How many s, p, d, f and g electrons does Bi²³⁺ have?

The bismuth ion Bi²³⁺ has 60 electrons and a fixed nucleus, with H = Σᵢ(−½∇ᵢ² − 83/rᵢ) + W (continuum, nonrelativistic, atomic units), where W sums 1/rᵢⱼ over 1770 pairs. Let n count the electrons with orbital angular momentum l. Bound ⟨n⟩ in an exact ground state, of energy E.

Bounds are rounded outwards (lower ones down, upper ones up). The gap and percentages come from the printed numbers.

The Hartree–Fock determinant [Kr] 4d¹⁰ 4f¹⁴ ¹S gives E ≤ −19888. So for any number t, a lower bound L on H + tn gives, in the ground state, t⟨n⟩ ≥ L − E ≥ L + 19888. Smearing the 60 electrons to Gaussians of width s lowers their repulsion, and their difference from a screening charge (charges q shaped like exp(−r²/a²)) has a positive Coulomb energy. Dropping that square gives Onsager's inequality W ≥ Σᵢu(rᵢ) − D, with u(r) = maxₛ[Σq erf(r/√(a² + s²))/r − 1/(√(2π)s)] and D = ΣΣqq′/√(π(a² + a′²)). That leaves independent electrons, whose lowest levels we add up. At t = 0, (q, a) = (1.7, 0.018), (5.8, 0.05), (16.3, 0.13), (36, 0.35) gives D ≤ 6475.41 (the unrounded sum of self-energies near 64.1, 268, 815, 1477 and cross terms near 209, 238, 197, 766, 666, 1773). At a few radii, with one term for each Gaussian and the smeared electron's self-energy last, adding the terms as rounded:

r | best s | u(r) | screened charge 83 − ru
0.01 | 0.013 | 81 + 125 + 141 + 116 − 31 = 432 | 78.7
0.02 | 0.015 | 66 + 119 + 139 + 116 − 27 = 413 | 74.7
0.05 | 0.024 | 33.4 + 92.5 + 132.8 + 115.0 − 16.6 = 357.1 | 65.1
0.1 | 0.038 | 17.0 + 56.6 + 114.7 + 112.4 − 10.5 = 290.2 | 54.0
0.2 | 0.063 | 8.5 + 29.0 + 77.4 + 103.2 − 6.3 = 211.8 | 40.6
0.5 | 0.14 | 3.40 + 11.60 + 32.59 + 67.63 − 2.85 = 112.37 | 26.8
1 | 0.38 | 1.70 + 5.80 + 16.29 + 35.78 − 1.05 = 58.52 | 24.5

Lower bounds on the filled levels of −½∇² − 83/r + u are 1s² −3028.15, 2s² −535.12, 2p⁶ −518.26, 3s² −146.28, 3p⁶ −137.87, 3d¹⁰ −121.79, 4s² −49.91, 4p⁶ −46.08, 4d¹⁰ −38.87, 4f¹⁴ −28.93, so E ≥ −13743.80 − 6475.41 ≥ −20220. That gap, 332 or 1.7% of the upper bound's size, gets divided by t, so t can't be small, while a large t distorts the atom.

The term tn shifts every level of one l by t, so t > 0 bounds the count from below and t < 0 from above. Each time the screening is refitted and the levels are refilled. An l that the determinant leaves empty is only lowered. The table has the best t tried from a round series, and, if that gives information, a smaller and a larger one.

l | t | L | count
s | 200 | −19111 | ≥ 3.8
s | 500 | −17911 | ≥ 3.9
s | 1000 | −16860 | ≥ 3.0
s | −20 | −20416 | ≤ 26.4
s | −50 | −20937 | ≤ 21.0
s | −100 | −22448 | ≤ 25.6
p | 50 | −19462 | ≥ 8.5
p | 100 | −18862 | ≥ 10.2
p | 200 | −18095 | ≥ 8.9
p | −20 | −20653 | ≤ 38.3
p | −50 | −21603 | ≤ 34.3
p | −100 | −23734 | ≤ 38.5
d | 50 | −19524 | ≥ 7.2
d | 100 | −19024 | ≥ 8.6
d | 200 | −18768 | ≥ 5.6
d | −20 | −20700 | ≤ 40.6
d | −50 | −21724 | ≤ 36.8
d | −100 | −23807 | ≤ 39.2
f | 3000 | −20065 | ≥ −0.1 (no information)
f | −15 | −20430 | ≤ 36.2
f | −30 | −20685 | ≤ 26.6
f | −70 | −21874 | ≤ 28.4
g | −15 | −20220 | ≤ 22.2
g | −30 | −20349 | ≤ 15.4
g | −70 | −21320 | ≤ 20.5

With the s levels lowered by 50, (q, a) = (4.1, 0.027), (17, 0.1), (26.8, 0.32), (10.9, 2) gives D ≤ 5291.60 and, per electron, the lower bounds 1s² −3100.75, 2s² −609.04, 2p⁶ −541.69, 3s² −221.02, 3p⁶ −162.61, 3d¹⁰ −146.62, 4s² −118.75, 5s² −84.86, 6s² −70.38, 4p⁶ −64.94, 7s² −62.99, 8s² −58.89, 4d¹⁰ −57.95, 9s² −56.45, 10s² −54.91, 11s² −53.87, so H + tn ≥ −15644.96 − 5291.60 ≥ −20937. Compared with t = 0, the filling has 2 more in 5s, 2 more in 6s, 2 more in 7s, 2 more in 8s, 2 more in 9s, 2 more in 10s and 2 more in 11s, with 14 fewer in 4f. Hence the s count is ≤ (−20937 + 19888)/(−50) ≤ 21.0.

With the d levels raised by 100, (q, a) = (2.5, 0.021), (8.8, 0.067), (24.8, 0.19), (23.4, 0.51) gives D ≤ 6025.64 and, per electron, the lower bounds 1s² −3039.26, 2s² −545.49, 2p⁶ −528.85, 3s² −154.98, 3p⁶ −146.71, 4s² −56.11, 4p⁶ −52.30, 4f¹⁴ −35.37, 3d¹⁰ −30.95, 5s² −26.16, 5p⁶ −24.48, 5f² −17.58, so H + tn ≥ −12997.88 − 6025.64 ≥ −19024. Compared with t = 0, the filling has 2 more in 5s, 6 more in 5p and 2 more in 5f, with 10 fewer in 4d. Hence the d count is ≥ (−19024 + 19888)/100 ≥ 8.6.

With the g levels lowered by 30, (q, a) = (3.3, 0.024), (13.3, 0.085), (19.8, 0.23), (23.2, 0.57) gives D ≤ 5758.21 and, per electron, the lower bounds 1s² −3043.21, 2s² −551.08, 2p⁶ −534.01, 3s² −161.90, 3p⁶ −153.61, 3d¹⁰ −137.83, 4s² −59.79, 4p⁶ −55.99, 4d¹⁰ −48.97, 5g¹⁴ −44.94, so H + tn ≥ −14590.78 − 5758.21 ≥ −20349. Compared with t = 0, the filling has 14 more in 5g, with 14 fewer in 4f. Hence the g count is ≤ (−20349 + 19888)/(−30) ≤ 15.4.

Taking the best rows, and that each count lies between 0 and 60:

l | determinant | certified
s | 2 + 2 + 2 + 2 | 3.9 to 21.0
p | 6 + 6 + 6 | 10.2 to 34.3
d | 10 + 10 | 8.6 to 36.8
f | 14 | 0.0 to 26.6
g | 0 | 0.0 to 15.4

The lower bounds account for 22.7 of the 60 electrons, or 38%. The table shows a positive mean count for s, p and d, and leaves that open for f and g.